Six strictly correlated electrons in a row of three model atoms

On a continuous line, the density ρ is a sum of normalized peaks, with weights 0.75 for exp(−|x|), 2 for exp(−|x − 5|) and 3.25 for exp(−2|x − 10|). Pairs at distance d repel with w = 1/(d + 1). V is the least mean repulsion of any plan, a joint distribution of the six positions with density ρ.

Bounds on the repulsion are rounded outwards (lower ones down, upper ones up). Gaps come from the printed numbers.

Let N(x) be the mean number to the left of x. For falling, convex w, Seidl's plan is optimal (Colombo, De Pascale and Di Marino): draw t uniformly from (0, 1), and put the electrons where N(x) = t, t + 1, t + 2, t + 3, t + 4 and t + 5. It keeps the count in every interval as steady as whole numbers allow. Here the electrons' territories meet at x = 3.65, 5.29, 9.10, 9.87 and 10.25.

To bound its energy, cut t into K equal slices. Since w is convex, a pair's mean repulsion in a slice is at least w at its mean distance (Jensen), and at most the chord of w there, drawn across all distances that the positions' ranges allow (w at the least, if they are unbounded). For K = 5, with the chords from unrounded positions:
t | ranges of the positions | mean positions | repulsion ≥ | ≤
0 to 0.2 | −∞ to −0.65, 3.65 to 4.21, 5.29 to 5.60, 9.10 to 9.37, 9.87 to 9.95, 10.25 to 10.36 | −1.646, 3.958, 5.437, 9.246, 9.910, 10.299 | 3.727 | 3.838
0.2 to 0.4 | −0.65 to 0.05, 4.21 to 4.58, 5.60 to 6.05, 9.37 to 9.55, 9.95 to 10.01, 10.36 to 10.50 | −0.26, 4.41, 5.81, 9.47, 9.98, 10.43 | 3.909 | 3.939
0.4 to 0.6 | 0.05 to 0.82, 4.58 to 4.84, 6.05 to 6.88, 9.55 to 9.68, 10.01 to 10.08, 10.50 to 10.71 | 0.389, 4.714, 6.410, 9.619, 10.043, 10.596 | 3.952 | 3.991
0.6 to 0.8 | 0.82 to 2.49, 4.84 to 5.05, 6.88 to 8.50, 9.68 to 9.79, 10.08 to 10.15, 10.71 to 11.05 | 1.578, 4.950, 7.704, 9.735, 10.114, 10.859 | 4.059 | 4.178
0.8 to 1 | 2.49 to 3.65, 5.05 to 5.29, 8.50 to 9.10, 9.79 to 9.87, 10.15 to 10.25, 11.05 to ∞ | 3.16, 5.17, 8.85, 9.83, 10.20, 11.56 | 4.254 | 4.621

Averaging over the slices, with the last upper bound standing for V in gap/V:
K | V ≥ | V ≤ | gap/V | time
1 | 3.84 | 6.79 | 74% | 0.02 s
2 | 3.92 | 4.57 | 16% | 0.02 s
5 | 3.9802 | 4.1134 | 3.3% | 0.05 s
20 | 3.9929 | 4.0084 | 0.39% | 0.2 s
100 | 3.99439 | 3.99609 | 0.043% | 0.8 s
500 | 3.994542 | 3.994774 | 0.0058% | 4 s

The dual certificate is the Kantorovich potential u, whose slope at x is the leftward force from the other electrons when one is at x. With u(−∞) = 0, uncertified and from unrounded positions:
x | ρ | N(x) | the others | u′ | u
−3 | 0.019 | 0.019 | 3.7, 5.3, 9.1, 9.9, 10.3 | 0.04 | 0.46
−2 | 0.052 | 0.052 | 3.8, 5.4, 9.2, 9.9, 10.3 | 0.05 | 0.51
−1 | 0.14 | 0.140 | 4.1, 5.5, 9.3, 9.9, 10.3 | 0.07 | 0.57
0 | 0.38 | 0.382 | 4.5, 6.0, 9.5, 10.0, 10.5 | 0.08 | 0.64
1 | 0.16 | 0.630 | 4.9, 7.1, 9.7, 10.1, 10.7 | 0.09 | 0.72
2 | 0.10 | 0.749 | 5.0, 8.2, 9.8, 10.1, 10.9 | 0.12 | 0.82
3 | 0.15 | 0.867 | 5.1, 8.8, 9.8, 10.2, 11.3 | 0.17 | 0.96
4 | 0.37 | 1.111 | −1.2, 5.5, 9.3, 9.9, 10.3 | 0.21 | 1.16
5 | 1.0 | 1.748 | 2.0, 8.2, 9.8, 10.1, 10.9 | 0.07 | 1.34
6 | 0.37 | 2.382 | 0.0, 4.5, 9.5, 10.0, 10.5 | −0.06 | 1.30
7 | 0.14 | 2.618 | 0.9, 4.9, 9.7, 10.1, 10.7 | 0.06 | 1.29
8 | 0.11 | 2.730 | 1.8, 5.0, 9.8, 10.1, 10.9 | 0.22 | 1.42
9 | 0.46 | 2.952 | 3.5, 5.2, 9.9, 10.2, 11.8 | 0.50 | 1.77
10 | 3.3 | 4.368 | 0.0, 4.5, 6.0, 9.5, 10.5 | −0.07 | 2.26
11 | 0.44 | 5.778 | 2.3, 5.0, 8.4, 9.8, 10.1 | −0.60 | 1.62
12 | 0.060 | 5.969 | 3.5, 5.2, 9.0, 9.9, 10.2 | −0.32 | 1.17

Moving the peaks, with their shapes fixed (K = 200):
centres | V ≥ | V ≤
0, 2.5, 5 | 5.2236 | 5.2247
0, 3.75, 7.5 | 4.45795 | 4.45878
0, 7.5, 15 | 3.49319 | 3.49382
0, 10, 20 | 3.23332 | 3.23399